Casimir inequalities for a spin-½ Heisenberg strip with four sites, one square and one pentagon per cell

Each cell n ∈ ℤ has spins aₙ, bₙ, cₙ and dₙ of length ½ (ħ = 1), and

H = Σₙ [4 (aₙ·bₙ + aₙ·dₙ + dₙ·aₙ₊₁ + bₙ·cₙ + bₙ·bₙ₊₁) − cₙ·cₙ₊₁].

Bound the ground-state energy per cell, e, in exact rationals by adding angular momenta.

Bounds and percentage ranges are rounded outwards (lower ends down, upper ends up), but a fraction's decimal after ≈ is rounded to the nearest. The gap and percentages come from the printed bounds.

Averaged over n, let x = ⟨aₙ·bₙ⟩, y = ⟨aₙ·dₙ + dₙ·aₙ₊₁⟩/2, z = ⟨bₙ·cₙ⟩, u = ⟨bₙ·bₙ₊₁⟩ and v = ⟨cₙ·cₙ₊₁⟩, so that e = 4x + 8y + 4z + 4u − v. A block here is two groups of spins, with one coupling inside each and one between them. The pairs in a group of total length A add up to [A(A + 1) − Σs(s + 1)]/2, and groups of lengths A ≥ B have a scalar product in [−B(A + 1), AB]. A block's lowest level, averaged over its images under the lattice's symmetries, is a linear inequality on the means, and a linear program combines these.

Single bonds give x ≥ −3/4, y ≥ −3/4, z ≥ −3/4, u ≥ −3/4 and v ≤ 1/4, so e ≥ −3 − 6 − 3 − 3 − 1/4 = −61/4 = −15.25.

Blocks of three spins:
- a₂·(d₁ + b₂) ≥ −½×(1 + 1), so x + y ≥ −1 (the last optimum had −3/2).
- d₁·(a₁ + a₂) ≥ −½×(1 + 1), so y ≥ −1/2 (was −3/4).
- b₁·(c₁ + b₂) ≥ −½×(1 + 1), so z + u ≥ −1 (was −3/2).
Then e = 4(x + y) + 4y + 4(z + u) − v ≥ −4 − 2 − 4 − 1/4 = −41/4 = −10.25. An optimal point is x = −1/2, y = −1/2, z = −1/2, u = −1/2, v = 1/4.

Blocks of four spins:
- a₂·(d₁ + b₂ + d₂) ≥ −½×(3/2 + 1), so x + 2y ≥ −5/4 (was −3/2).
Then e = 4(x + 2y) + 4(z + u) − v ≥ −5 − 4 − 1/4 = −37/4 = −9.25. An optimal point is x = −1/4, y = −1/2, z = −3/4, u = −1/4, v = 1/4. Such blocks of five or six gain nothing in x, y, z, u and v alone.

Bring in the uncoupled p = ⟨bₙ·cₙ₊₁ + cₙ·bₙ₊₁⟩/2, which must cancel in the end:
- b₂·(b₁ + c₂ + b₃) ≥ −½×(3/2 + 1), so z + 2u ≥ −5/4.
- (b₁ + c₁ + b₂)² ≥ 3/4 (spin ½ or more) puts its three pairs' sum at or above (3/4 − 3×3/4)/2, so z + u + p ≥ −3/4.
- With b₂ + c₂ of length 0 or 1, −2 c₁·(b₂ + c₂) + b₂·c₂ is at least 0 − 3/4 = −3/4 or −1 + 1/4 = −3/4, so z − 2v − 2p ≥ −3/4.
Then e = 4(x + 2y) + 2(z + u) + (1/2)(z + 2u) + (z + u + p) + (1/2)(z − 2v − 2p) ≥ −5 − 2 − 5/8 − 3/4 − 3/8 = −35/4 = −8.75. An optimal point is x = −1/4, y = −1/2, z = −3/4, u = −1/4, v = −1/4, p = 1/4.

Bring in the uncoupled q = ⟨aₙ·cₙ⟩, r = ⟨aₙ·bₙ₊₁ + bₙ·aₙ₊₁⟩/2 and t = ⟨aₙ·aₙ₊₁⟩, which must cancel in the end:
- With a₁ + c₁ + b₂ of length ½ or 3/2, 3 b₁·(a₁ + c₁ + b₂) + a₁·c₁ + a₁·b₂ + c₁·b₂ is at least −9/4 − 3/4 = −3 or −15/4 + 3/4 = −3, so 3x + 3z + 3u + p + q + r ≥ −3.
- With b₁ + b₂ of length 0 or 1, (b₁ + b₂)·(a₁ + c₁ + a₂ + c₂) + 3 b₁·b₂ is at least 0 − 9/4 = −9/4 or −3 + 3/4 = −9/4, so 2x + 2z + 3u + 2p + 2r ≥ −9/4.
- With a₁ + b₁ of length 0 or 1, −2 a₂·(a₁ + b₁) + a₁·b₁ is at least 0 − 3/4 = −3/4 or −1 + 1/4 = −3/4, so x − 2r − 2t ≥ −3/4.
- (a₁ + d₁ + a₂)² ≥ 3/4 (spin ½ or more) puts its three pairs' sum at or above (3/4 − 3×3/4)/2, so 2y + t ≥ −3/4.
- With a₁ + b₂ of length 0 or 1, −2 c₁·(a₁ + b₂) + a₁·b₂ is at least 0 − 3/4 = −3/4 or −1 + 1/4 = −3/4, so −2p − 2q + r ≥ −3/4.
Then e = (40/51)(3x + 3z + 3u + p + q + r) + (6/17)(2x + 2z + 3u + 2p + 2r) + (16/17)(x − 2r − 2t) + (72/17)y + (32/17)(2y + t) + (5/34)(z + 2u) + (5/17)(z + u + p) + (1/2)(z − 2v − 2p) + (20/51)(−2p − 2q + r) ≥ −40/17 − 27/34 − 12/17 − 36/17 − 24/17 − 25/136 − 15/68 − 3/8 − 5/17 = −575/68 ≈ −8.4559. An optimal point is x = −15/68, y = −1/2, z = −39/68, u = −23/68, v = −5/68, p = 11/68, q = 15/68, r = 1/68, t = 1/4.

All two-group blocks of up to six among nine consecutive spins (ordered a₁, b₁, c₁, d₁, a₂, …), with 23 unknowns, give e ≥ −8.1506 from 21 inequalities, a separate certificate that is not printed. The uncoupled p, q, r and t were picked with hindsight, by trying subsets of the means in this program's certificate.

From above, take products of blocks in which two groups at full length are coupled to their least total spin. The projection theorem gives the moments, and a bond between blocks has their product. Periods of 1 and 2 cells were searched.
- Single spins, repeated every two cells: point a₁, c₁, a₂, b₂ up and b₁, d₁, c₂, d₂ down. Then x = (−1/4 + 1/4)/2 = 0, y = −1/4, z = −1/4, u = −1/4 and v = −1/4, so e ≤ −15/4 = −3.75.
- Pairs, repeated every cell: couple b₁ with c₁ to a singlet, so that ⟨b₁·c₁⟩ = −3/4; likewise d₁ with a₂. Then x = 0, y = (−3/4 + 0)/2 = −3/8, z = −3/4, u = 0 and v = 0, so e ≤ −6.
- Up to five spins: nothing lower was found.

Numerically, weighted clusters of 13 spins certify e ≥ −7.308 (0.7 s for the best cluster tried), and a matrix-product state of bond dimension 32 certifies e ≤ −7.149 (2 s). The gap between the rational bounds −8.1506 (from all two-group blocks) and −6 is 2.15, about 30% of |e| ≈ 7.149. By the numerical bounds, the rational lower bound's own error is 39 to 47% of that gap.

The matrix-product state has x = −0.2056, y = −0.4149, z = −0.6549, u = −0.1242, v = −0.1084, p = 0.0972, q = 0.1602, r = −0.0144 and t = 0.1513 (uncertified). Its excess over −575/68 is the sum of each inequality's slack times its multiplier:

inequality | slack | multiplier | product
3x + 3z + 3u + p + q + r ≥ −3 | 0.2889 | 40/51 | 0.2266
2x + 2z + 3u + 2p + 2r ≥ −9/4 | 0.3220 | 6/17 | 0.1136
x − 2r − 2t ≥ −3/4 | 0.2706 | 16/17 | 0.2547
y ≥ −1/2 | 0.0851 | 72/17 | 0.3604
2y + t ≥ −3/4 | 0.0715 | 32/17 | 0.1346
z + 2u ≥ −5/4 | 0.3467 | 5/34 | 0.0510
z + u + p ≥ −3/4 | 0.0681 | 5/17 | 0.0200
z − 2v − 2p ≥ −3/4 | 0.1175 | 1/2 | 0.0588
−2p − 2q + r ≥ −3/4 | 0.2208 | 20/51 | 0.0866

These products, from the rounded means, add up to 1.3063.